Local energies of the spin-½ Ising comb with a field along x

Each cell n ∈ ℤ has spins aₙ and bₙ of length ½ (ħ = 1), and

H = Σₙ [−aᶻₙaᶻₙ₊₁ − 0.25 aᶻₙbᶻₙ − aˣₙ − bˣₙ].

Bound the ground-state energy per cell, e, by Barta's inequality with Jastrow functions.

Bounds are rounded outwards (lower ones down, upper ones and ⟨H⟩ up). Gaps come from the printed bounds.

No off-diagonal element in the z basis is positive. The ground state is then nonnegative, so for any ψ > 0, e is an average of the local energy Hψ/ψ per cell over configurations, and at least its minimum. A pattern lists the sites in the order a₁, b₁, a₂, … and repeats.

For ψ = 1 the local energy is −1.3125 on ↑↑, −1.1875 on ↑↓, −1.25 on ↑↑↑↓, −0.75 on ↑↑↓↑ and −61/48 on ↑↑↑↑↑↓, and a search of all patterns finds nothing lower than −1.3125.

For ψ = Πₙ u^(2 aᶻₙbᶻₙ) v^(2 aᶻₙaᶻₙ₊₁), lowering aᶻₙ multiplies ψ by u^(−2bᶻₙ) v^(−2aᶻₙ₋₁ − 2aᶻₙ₊₁); lowering bᶻₙ, by u^(−2aᶻₙ) (with the values before the move).

pattern | local energy | at u = 17/16, v = 19/15
↑↑ | −0.3125 − 0.5(u⁻¹v⁻² + u⁻¹) | −1.0764
↑↓ | −0.1875 − 0.5(uv⁻² + u) | −1.0499
↑↑↑↓ | −0.25 − 0.25(u⁻¹v⁻² + u⁻¹ + uv⁻² + u) | −1.0631
↑↑↓↑ | 0.25 − 0.25(u⁻¹ + u⁻¹v² + u + uv²) | −1.0546
↑↑↓↓ | 0.1875 − 0.5(u⁻¹ + u⁻¹v²) | −1.0381
↑↓↓↑ | 0.3125 − 0.5(u + uv²) | −1.0711
↑↑↑↑↑↓ | −13/48 − (1/3)(u⁻¹v⁻² + u⁻¹) − (1/6)(uv⁻² + u) | −1.0675

Each piece of the local energy depends on at most five consecutive spins, so a configuration is a path through overlapping words, and the lowest is a cycle. The table shows a few, including the lowest from a search of them all, the pattern ↑↑, so e ≥ −1.0764.

A matrix-product state of bond dimension 8 gives e ≤ −1.0338. Each row below optimizes one factor for every product of z components of its type and of even degree. Distances count places in the order above. The factors printed above were simplified, so a row of the same type can do better. A gap is the distance to −1.0338 as a fraction of |e| ≈ 1.0338.

products | factors | e ≥ | gap | some lowest patterns | ⟨H⟩ in ψ | time
pairs, distance ≤ 1 | 2 | −1.252 | 21% | ↑↑, ↑↓ | −1.001 | 0.01 s
pairs, distance ≤ 2 | 4 | −1.062 | 2.7% | ↑↑, ↑↓, ↑↑↑↓ | −1.03316 | 0.01 s
pairs, distance ≤ 3 | 6 | −1.062 | 2.7% | ↑↑, ↑↓, ↑↑↑↓ | −1.03314 | 0.01 s
pairs, distance ≤ 4 | 8 | −1.0422 | 0.81% | ↑↑↑↓, ↑↑↑↑↑↓, ↑↑↑↑↓↑ | −1.03377 | 0.04 s
pairs, distance ≤ 5 | 10 | −1.0422 | 0.81% | ↑↑↑↓, ↑↑↑↑↑↓, ↑↑↑↑↓↑ | −1.03376 | 0.05 s
pairs, distance ≤ 6 | 12 | −1.0383 | 0.44% | ↑↑↑↓, ↑↑↑↓↑↓, ↑↑↑↑↑↑↓↑ | not computed | 0.3 s
degree ≤ 4, distance ≤ 3 | 8 | −1.062 | 2.7% | ↑↑, ↑↓, ↑↑↑↓ | −1.0325 | 0.05 s
degree ≤ 4, distance ≤ 4 | 16 | −1.0409 | 0.69% | ↑↑, ↑↓, ↑↑↑↓ | −1.03380 | 0.2 s

So local energies and that state give −1.0383 ≤ e ≤ −1.0338. The lower bound comes from the optimized factors of the row “pairs, distance ≤ 6”, by a separate certificate that is not printed. For comparison, locally translation-invariant density matrices on seven spins give e ≥ −1.0361 (0.4 s), a gap of 0.0023, which is 2.0 times narrower than the 0.0045 of local energies. Altogether, with those density matrices, −1.0361 ≤ e ≤ −1.0338.